Ground state of 15 particles with the Coulomb repulsion 1/r on an open cylinder

15 identical classical particles lie on the cylinder ρ = 1, 0 ≤ z ≤ 8 (ρ is the distance from the z axis). Each of the 105 pairs adds v = 1/r, with r the straight-line distance. Enclose the lowest energy E₀ over all configurations.

Bounds are rounded outwards (lower ones down, upper ones up). Gaps come from the printed bounds, and shares of the gap are rounded so that they add up.

The tangent in r² at r = 6.04 gives v ≥ 0.24834 − 0.0022692r² (rounded outwards). All points lie in a ball of squared radius 17, so Σ_pairs r² ≤ 3825, and E₀ ≥ 17.3. A regular 15-gon at ρ = 1 has the distances 0.416, 0.813, 1.176, 1.486, 1.732, 1.902, 1.989. Unrounded, they give v = 2.405, 1.229, 0.8507, 0.6728, 0.5774, 0.5257, 0.5028, so E₀ ≤ 101.5.

The best of 600 numerical descents (point group C2), with its particles grouped by place on the meridian, and with distances and energies from the unrounded positions:
particles | ρ | z | azimuths φ (°) | nearest r | Σv within
4 | 1 | 0 | 0 94 183 272 | 1.38 to 1.41 | 3.830
2 | 1 | 1.87 to 2.13 | 51 199 | 1.939 | 0.516
1 | 1 | 3.136 | 314 | 1.964 | 0
1 | 1 | 4 | 97 | 2.085 | 0
1 | 1 | 4.864 | 240 | 1.964 | 0
2 | 1 | 5.87 to 6.13 | 143 356 | 1.939 | 0.516
4 | 1 | 8 | 11 101 194 282 | 1.38 to 1.41 | 3.830
Pairs between rows add 24.445. The total, verified and rounded up, gives E₀ ≤ 33.137.

Let K(x, x′) = Σ_m K_m(s, s′) cos m(φ − φ′), s being the place on the meridian. If each K_m is a positive semidefinite form in a few functions of s, then Σ_ij K, with i = j included, is a sum of squares. Subtracting it and sharing the one-body terms among the pairs gives E₀ ≥ 105 min [v − 2K(x, x′) + W(x) + W(x′)] with W = −K(x, x)/14. With functions adapted to the trial configuration above, a semidefinite program picks K at sampled positions, and the minimum is then bounded rigorously on small cells that cover all positions. Its dual, the relaxed optimum, is a pair distribution that no configuration need have. The table gives its (uncertified) particle count and mean z in zones cut midway between the rows above. Gaps are relative to 15a|v′(a)| = 10.6, with a = 1.41 the median nearest distance.
functions for m = 0, 1, … | relaxed optimum | lower bound | gap | seconds
5 2 | 5.25 at ≈0, 0.48 at 1.27, 0.25 at 2.86, 3.05 at 4.01, 0.1 at 4.88, 0.62 at 6.44, 5.25 at 8 | 29.39 | 35% | 6.0
7 5 1 | 4.48 at ≈0, 1.41 at 1.99, 1.43 at 3.16, 0.37 at 4, 1.41 at 4.84, 1.41 at 6.01, 4.49 at 8 | 32.265 | 8.2% | 5.3
9 7 6 1 | 4.16 at ≈0, 2.1 at 2.12, 0.62 at 3.16, 1.17 at 3.98, 0.72 at 4.83, 2.06 at 5.88, 4.17 at 8 | 32.951 | 1.8% | 7.6
13 11 9 7 3 | 4.05 at ≈0, 2.36 at 2.11, 0.04 at 3, 2.11 at 4, 0.03 at 4.96, 2.36 at 5.89, 4.05 at 8 | 33.097 | 0.38% | 14
13 12 12 12 12 9 4 | 4.05 at ≈0, 2.37 at 2.11, 0.02 at 3.21, 2.12 at 4, 0.02 at 4.78, 2.37 at 5.89, 4.05 at 8 | 33.107 | 0.28% | 33

A harmonic costs nothing on a thin ring where its own sum vanishes. On the trial's first row of 4, the unrounded angles give Σ_ij cos m(φ − φ′) = 0.004, 0.01, 0.03, 15.84, 0.1, 0.1 for m = 1 to 6. Of the best kernel's gap of 0.030 (with shares from unrounded values), 48% is the trial's Σ_ij K, led by m = 1 (17%), m = 3 (11%), m = 2 (7%) and m = 5 (7%). Passing from sampled positions to whole cells loses 14%, and the rest is pairs above the minimum.

The number n of particles with 3.5 < z < 4.5 is 1 in the trial and 2.12 in the best kernel's relaxed optimum. Once n is fixed, pairs with two, one or no particles there can have separate minima. For n = 1 a new kernel gives 14 × 0.31487 + 91 × 0.31543 ≥ 33.112. One more kernel is made for n = 0 and one for n = 2 to 15 together (91 s in all), and each n takes the best bound from any kernel, the earlier ones included:
n | E, at least
0 | 33.120
1 | 33.112
2 to 3 | 33.107
4 to 5 | 33.108
6 | 33.109
7 | 33.110
8 | 33.111
9 | 33.113
10 | 33.115
11 | 33.116
12 | 33.118
13 | 33.121
14 | 33.123
15 | 33.126
No value of n is ruled out. In all, 33.107 ≤ E₀ ≤ 33.137, a gap of 0.28% against the tangent's 149%.